Choosing moments to bound the energy of a C₁₂H₁₂ non-Kekulé diradical with one pentagon in the Hubbard model

The molecule is C₁₂H₁₂, with the SMILES [CH2]C([CH2])=C1C=CC=C1C(=C)C=C. Its 12 carbons, numbered in that order, have one π orbital each, and the 12 bonds are 1–2–3, 4–5–…–10, 11–12, 2–4, 4–8 and 9–11. The Hamiltonian is H = −t Σ hᵢⱼ + U Σ nᵢ↑nᵢ↓, where hᵢⱼ = Σσ (c†ᵢσ cⱼσ + h.c.) hops along a bond. Here t = 1 and U = 3, so energies are in units of t.

E₀ is the lowest energy of this finite lattice model with 12 π electrons. Which of 12 families of constraints raise a lower bound on it most cheaply?

Bounds are rounded outwards (lower ones down, upper ones up). Unless stated otherwise, gaps and percentages come from the printed numbers.

The Hückel levels are −2.353, −1.751, −1.460, −0.814, −0.520, −0.380, 0, 0.606, 1.118, 1.478, 1.845 and 2.232, so 12 free electrons close a shell below a gap of 0.380, at a total of −14.56. With the interaction, the best determinant found, with Sᶻ = 1, gives E₀ ≤ −6.64189, and a Lanczos vector of spin 1 over 853,776 determinants gives E₀ ≤ −7.73700. Their difference, 1.09511, serves as the correlation energy.

A ground state makes the matrix ⟨A†B⟩ positive semidefinite for A, B in any list of operators, and has ⟨A†(Σnᵢ − 12)⟩ = 0, so the least ⟨H⟩ under these conditions is a lower bound. The first list has 1, cᵢσ, nᵢ, nᵢ↑nᵢ↓, cᵢ↑cᵢ↓, the spins Sᵢ and their adjoints. Averaging over spin rotations and the symmetry (1↔3) leaves 413 unknown moments, and the bound is −14.09202. No state has the optimal moments found. They make atom 11 empty, single and double with probabilities p₀ = 0.000, p₁ = 1.000 and p₂ = 0.000, for which Cauchy–Schwarz limits √(⟨h₉,₁₁⟩² + ⟨h₁₁,₁₂⟩²) to √(8p₁)(√p₀ + √p₂) = 0.00, yet they have √(0.811² + 1.822²) = 1.99.

At atom 2 the equations of motion are
  [c₂↑, H] = −c₁↑ − c₃↑ − c₄↑ + 3n₂↓c₂↑,
  [n₂↓c₂↑, H] = 3n₂↓c₂↑ − (n₂↓c₁↑ − S⁻₂c₁↓ + c†₁↓c₂↑c₂↓) − (n₂↓c₃↑ − S⁻₂c₃↓ + c†₃↓c₂↑c₂↓) − (n₂↓c₄↑ − S⁻₂c₄↓ + c†₄↓c₂↑c₂↓).
They suggest some of these 12 candidates, each taken together with adjoints, spin-rotated images and i ↔ j:
- Hubbard operators: nᵢ↓cᵢ↑ on the 12 atoms
- bond hops: c†ᵢσ cⱼσ′ on the 12 bonds
- bond pairs: cᵢσ cⱼσ′ on the 12 bonds
- spin-dressed electrons: Sᶻᵢcⱼ↑ + S⁻ᵢcⱼ↓ on the 12 bonds
- charge-dressed electrons: nᵢcⱼ↑ on the 12 bonds
- pair-dressed holes: c†ⱼ↓cᵢ↑cᵢ↓ on the 12 bonds
- electron triples: cᵢ↑cᵢ↓cⱼ↑ on the 12 bonds
- spin-dressed Hubbard operators: Sᶻᵢ(nⱼ↓ − ½)cⱼ↑ + S⁻ᵢ(nⱼ↑ − ½)cⱼ↓ on the 12 bonds
- distant charge dressings: nᵢcₖ↑ on the 16 pairs i, k two bonds apart
- distant pairs: cᵢσ cₖσ′ on the 16 pairs i, k two bonds apart
- two-site density matrices: ρ ⪰ 0 on the 12 bonds
- three-site density matrices: ρ ⪰ 0 on the 16 connected triples

Each round tries every candidate left. The table gives the share of the remaining gap that it closes, and in brackets the moments that it adds. Of those that close at least 2% and a third of the round's largest share, the best per added moment is kept. A row ends when its family is kept, and too large means over 3500 moments. We stop after six rounds. Figures for sets whose bounds aren't printed use unrounded values.

candidate | round 1 | round 2 | round 3 | round 4 | round 5 | round 6
Hubbard operators | 81% (167) | 70% (134)
bond hops | 76% (531) | 63% (509) | 9% (509) | 10% (465) | 5% (404) | 3% (331)
bond pairs | 49% (234) | 29% (212) | 0% (212) | 0% (197) | 6% (454) | 5% (381)
spin-dressed electrons | 0% (442) | 40% (409) | 54% (609)
charge-dressed electrons | 58% (442) | 35% (409) | 15% (609) | 5% (951) | 7% (951) | 7% (776)
pair-dressed holes | 49% (417) | 20% (395) | 9% (595) | 6% (937) | 8% (886) | 11% (740)
electron triples | 0% (289) | 7% (267) | 0% (267) | 0% (252) | 1% (252) | 0.3% (164)
spin-dressed Hubbard operators | 0% (500) | 10% (467) | 20% (609) | 21% (879) | 16% (879) | 17% (776)
distant charge dressings | 2% (668) | 3% (668) | 7% (867) | 1% (1392) | 5% (1361) | too large
distant pairs | 1% (365) | 10% (365) | 1% (336) | 13% (336)
two-site density matrices | 37% (33)
three-site density matrices | 69% (1071) | 51% (1038) | 24% (994) | 25% (833) | 17% (818)

round | added | moments | largest block | seconds for the kept set | E₀ ≥ | gap/correlation energy
1 | two-site density matrices | 446 | 22 | 0.4 | −11.73321 | 365%
2 | Hubbard operators | 580 | 22 | 0.6 | −8.91809 | 108%
3 | spin-dressed electrons | 1189 | 44 | 1.9 | −8.28529 | 50%
4 | distant pairs | 1525 | 44 | 3.0 | −8.21672 | 44%
5 | three-site density matrices | 2343 | 44 | 11 | −8.13747 | 37%
6 | spin-dressed Hubbard operators | 3119 | 66 | 20 | −8.07068 | 30%

The spin-dressed electrons work together with the two-site density matrices: they raise the bound by under 0.001 in round 1, but by 1.583 in round 2. Once the Hubbard operators are in, the gain from bond hops falls from 2.519 to 0.102. Leaving one family out of the final set multiplies its gap by 1.00 (two-site density matrices), 2.2 (Hubbard operators), 1.93 (spin-dressed electrons), 1.04 (distant pairs), 1.20 (three-site density matrices) and 1.20 (spin-dressed Hubbard operators).

Here are some uncertified moments of the optima found, beside the symmetry-averaged trial state's. Some spin correlations are left out.

moment | round 1 | round 2 | round 6 | trial state
⟨n₁⟩ | 0.999 | 0.998 | 0.999 | 0.992
⟨n₂⟩ | 1.001 | 0.993 | 0.997 | 0.985
⟨n₄⟩ | 1.011 | 1.008 | 1.005 | 0.984
⟨n₅⟩ | 1.004 | 1.002 | 1.007 | 1.047
⟨n₆⟩ | 1.001 | 1.003 | 1.007 | 0.985
⟨n₇⟩ | 1.004 | 1.002 | 1.007 | 1.038
⟨n₈⟩ | 1.004 | 1.009 | 1.006 | 1.003
⟨n₁↑n₁↓⟩ | 0.043 | 0.056 | 0.073 | 0.071
⟨n₂↑n₂↓⟩ | 0.044 | 0.141 | 0.151 | 0.147
⟨n₄↑n₄↓⟩ | 0.060 | 0.122 | 0.143 | 0.132
⟨n₅↑n₅↓⟩ | 0.063 | 0.106 | 0.124 | 0.164
⟨n₆↑n₆↓⟩ | 0.061 | 0.112 | 0.127 | 0.118
⟨n₇↑n₇↓⟩ | 0.063 | 0.105 | 0.124 | 0.157
⟨n₈↑n₈↓⟩ | 0.056 | 0.125 | 0.144 | 0.148
⟨h₁₂⟩ | 1.130 | 1.132 | 1.055 | 1.053
⟨h₂₄⟩ | 1.113 | 0.799 | 0.844 | 0.826
⟨h₄₅⟩ | 1.118 | 1.030 | 1.021 | 1.135
⟨h₄₈⟩ | 0.883 | 0.899 | 0.844 | 0.524
⟨h₅₆⟩ | 1.202 | 1.108 | 1.054 | 1.079
⟨h₆₇⟩ | 1.248 | 1.117 | 1.083 | 0.915
⟨h₇₈⟩ | 1.091 | 1.012 | 0.987 | 1.240
⟨S₁·S₂⟩ | – | – | −0.285 | −0.282
⟨S₂·S₄⟩ | – | – | −0.171 | −0.153
⟨S₄·S₅⟩ | – | – | −0.280 | −0.288
⟨S₄·S₈⟩ | – | – | −0.196 | −0.014
⟨S₅·S₆⟩ | – | – | −0.296 | −0.269
⟨S₆·S₇⟩ | – | – | −0.310 | −0.189

With the multipliers checked in interval arithmetic, the families kept give −8.07068 ≤ E₀ ≤ −7.73700. For other values of U, here is the bracket with the first list and Hubbard operators, and the share of it that one more family closes.

U | 1 | 2 | 4 | 8 | 16
E₀ ≤ | −11.649 | −9.419 | −6.455 | −3.697 | −1.926
E₀ ≥ | −12.042 | −10.288 | −7.819 | −5.070 | −2.848
bond hops | 4% | 3% | 6% | 5% | 4%
bond pairs | 0% | 0% | 0% | 0% | 0%
spin-dressed electrons | 60% | 54% | 53% | 56% | 61%
charge-dressed electrons | 16% | 13% | 15% | 17% | 16%
pair-dressed holes | 8% | 7% | 6% | 5% | 2%
electron triples | 0% | 0% | 0% | 0% | 0%
spin-dressed Hubbard operators | 8% | 13% | 24% | 46% | 61%
distant charge dressings | 16% | 9% | 5% | 1% | 0.3%
distant pairs | 0% | 0% | 0% | 0% | 0%
two-site density matrices | 1% | 0% | 0% | 0% | 0%
three-site density matrices | 34% | 24% | 25% | 29% | 33%